Diffusion coefficient of an exclusion process with neighbour-dependent hopping

Each site of an infinite chain is empty (0) or holds a particle (1). Strings of adjacent sites change at these rates:
0100 ⇌ 0010: 2 both ways
1100 ⇌ 1010: 1 both ways
1101 ⇌ 1011: 2 both ways
In equilibrium the sites are independent, and 0, 1 have probabilities 1/4, 3/4. Particles are conserved, so there is no gap: if nothing else is conserved, hydrodynamics predicts that a wave of small wave number k relaxes at the rate Dk². Bound the Green–Kubo coefficient D.

Bounds are rounded outwards (lower ones down, upper ones up). Percentages come from the printed bounds, and the one after “at least” is rounded down.

The density is 3/4, and the particle number's variance per site is χ = 3/16. By the Varadhan–Spohn formula, Dχ is the infimum of ΣPc(d + δG)². The sum is over the forward moves, of probability P, rate c and particle displacement d, and δG is the change in any weighted count G of local patterns. G = 0 gives Dχ ≤ (3/256)(2) + (9/256) + (27/256)(2) = 69/256, so D ≤ 23/16.

Upper bounds. Let N count a pattern, with * for any site. Scaling one count optimally removes b²/A, where b = ΣPc·d·δG and A = ΣPc·δG². For G = N(11), the flux Pc splits by (d, δG) as (1, −1): 9/256, (1, 0): 15/64. The best distinct gains from a pattern of up to 4 sites that contains no 0, alone or less its mirror image:
G | b | A | D ≤
N(11) | −9/256 | 9/256 | 1.250
N(1*1) | 9/256 | 279/2048 | 1.390
N(111) | −27/1024 | 27/256 | 1.403
N(1*11) | 81/4096 | 837/8192 | 1.418
N(11*1) | −81/4096 | 189/2048 | 1.415
N(1*11) − N(11*1) | 81/2048 | 0.08487 | 1.340
Together, N(11) and N(1*11) − N(11*1) have A = [[1152,432], [432,2781]]/32768 and b = (−9/256, 81/2048). The weights −A⁻¹b = (121/97, −64/97) remove b·A⁻¹b, and give D ≤ 1.065.

Lower bounds. Take other reversible rates a, of either sign, on the same moves, such that forward minus backward rates in a window equal h(window less its last site) − h(window less its first). Then ΣPa·δG = 0 for every G, and Cauchy–Schwarz gives Dχ ≥ (ΣPad)²/Σ(Pa²/c).
With each rule padded to 4 sites, take a = −1 for 0100→0010, 1 for 1101→1011, and otherwise 0. Then h = −[*1*] + [*11] − [1*1] + [11*], where brackets test a pattern. So Dχ ≥ (3/32)²/(15/256), and D ≥ 4/5.

Optimizing over all patterns, or all such rates, within a window:
sites | independent choices of a | D ≥ | D ≤ | seconds
2 | – | – | 1.250 | <0.01
3 | – | – | 1.250 | <0.01
4 | 1 | 0.8000 | 1.058 | <0.01
5 | – | – | 1.018 | 0.01
6 | 1 | 0.8000 | 0.9796 | 0.03
7 | – | – | 0.9633 | 0.1
8 | 3 | 0.8360 | 0.9496 | 0.7
10 | 11 | 0.8550 | – | 1

So 0.8550 ≤ D ≤ 0.9496, a width of 10% of the upper bound. The uncorrelated estimate G = 0 is too high by at least 51%. With the same rates at other densities (a on 8 sites, G on 7):
density | bound from G = 0 | D ≥ | D ≤
1/4 | 1.438 | 0.8360 | 0.9633
1/2 | 1.250 | none | 0.4284
9/10 | 1.730 | 1.571 | 1.585
27/28 | 1.897 | 1.853 | 1.855